The low levels of He₂H₆⁹⁺ as a staggered trigonal dumbbell

Nucleus 1 (charge 2) is at (0,0,0.8); nucleus 2 (charge 2) is at (0,0,−0.8); nuclei 3–5 (charge 1) are at height z = 1.6, 1.2 from the z axis, at azimuths 0°, 120° and 240°; nuclei 6–8 (charge 1) are at height z = −1.6, 1.2 from the z axis, at azimuths 60°, 180° and 300°. They are held fixed. An electron in ℝ³, at distances r₁, …, r₈ from them, has H = −½Δ − 2/r₁ − 2/r₂ − 1/r₃ − … − 1/r₈ in atomic units. Which levels lie below −3.38, and in what order?

Bounds are rounded outwards (lower ones down, upper ones up). Gaps come from the printed bounds.

The point group D₃d makes the sites within {1,2} and {3–8} equivalent. Its 6 symmetry sectors are named here by a function that belongs to each, about the centroid, (s) being the invariant one and φ the azimuth; (x,y) and (xy) are 2-fold. The second level of (s) is called 2(s). One s orbital on each of the 8 sites spans 2×(s), (x,y), 2×(z) and (xy), and the 24 p orbitals span 3×(s), 4×(x,y), 3×(z), 4×(xy), (sin 3φ) and (z sin 3φ).

The table gives the distances Rᵢⱼ and, from their unrounded values, the potential of the other charges Zⱼ and ⟨H⟩ (rounded up) in each nucleus's own 1s orbital.
site | to 1 | to 2 | to 3 | to 4 | to 5 | to 6 | to 7 | to 8 | Σ Zⱼ/Rᵢⱼ | 1s energy
1 | 0 | 1.6 | 1.44 | 1.44 | 1.44 | 2.68 | 2.68 | 2.68 | 4.45 | −6.41
3 | 1.44 | 2.68 | 0 | 2.08 | 2.08 | 3.42 | 4 | 3.42 | 3.93 | −4.17

By Birman–Schwinger, the levels below −(2.6)²/2 are as many as the eigenvalues above 2.6 of Σ ZᵢPᵢₙ/n, where Zᵢ is site i's charge and Pᵢₙ projects on its shell n of Sturmians (hydrogen orbitals with exponent 2.6) in the inner product of −½Δ + 3.38. Past shell N, replacing 1/n by 0 can only lower that count, and by 1/(N+1) only raise it. The larger count is finite once 10/(N+1) < 2.6, from N = 3 on. Interval arithmetic gives these numbers of levels in each sector, and of states in all:
N | (s) | (x,y) | (z) | (xy) | others | states | time
2 | ≥1 | ≥0 | ≥0 | ≥0 | ≥0 | ≥1 | 6 ms
3 | 1–10 | 0–8 | 1–9 | 0–7 | 0–2 | 2–51 | 20 ms
4 | 1–5 | 1–2 | 1–3 | 0–2 | 0 | 4–16 | 30 ms
6 | 2–3 | 1 | 1–2 | 1 | 0 | 7–9 | 50 ms
8 | 3 | 1 | 2 | 1 | 0 | 9 | 0.1 s
So exactly 9 states, not counting spin, lie below −3.38.

Moving the exponent from 2.6 until a count changes encloses each level E.
level | N=4 (90 ms) | N=8 (0.3 s) | N=13 (3.1 s) | functions | last gap/(−E)
1(s) | [−7.31, −5.56] | [−6.73, −6.56] | [−6.680, −6.642] | 640 | 0.6%
2(s) | [−4.86, −2.92] | [−4.321, −4.239] | [−4.304, −4.292] | 640 | 0.3%
3(s) | [−4.49, −2.53] | [−3.78, −3.59] | [−3.725, −3.690] | 640 | 0.9%
1(x,y) | [−4.78, −3.46] | [−4.444, −4.396] | [−4.4346, −4.4292] | 1089 | 0.1%
1(z) | [−6.98, −4.50] | [−6.15, −5.92] | [−6.085, −6.031] | 640 | 0.9%
2(z) | [−4.82, −2.23] | [−3.97, −3.69] | [−3.897, −3.847] | 640 | 1%
1(xy) | [−4.60, −2.64] | [−4.02, −3.90] | [−3.997, −3.983] | 1089 | 0.4%
Of 17 pairs of levels in different sectors, these columns order 4, 15 and 17. N = 13 proves 1(s) < 1(z) < 1(x,y) < 2(s) < 1(xy) < 2(z) < 3(s).

The first excitation, to 1(z), costs between 0.557 and 0.649.

With all lengths times 0.5, N = 13 gives 1(s) in [−10.987, −10.973], 1(z) in [−8.831, −8.814], 1(x,y) in [−6.7701, −6.7671], 2(s) in [−5.9367, −5.9269], 1(xy) in [−5.3014, −5.2939], 2(z) in [−4.592, −4.570] and 3(s) in [−4.9546, −4.9475]. So on the way 2(z) crosses 3(s).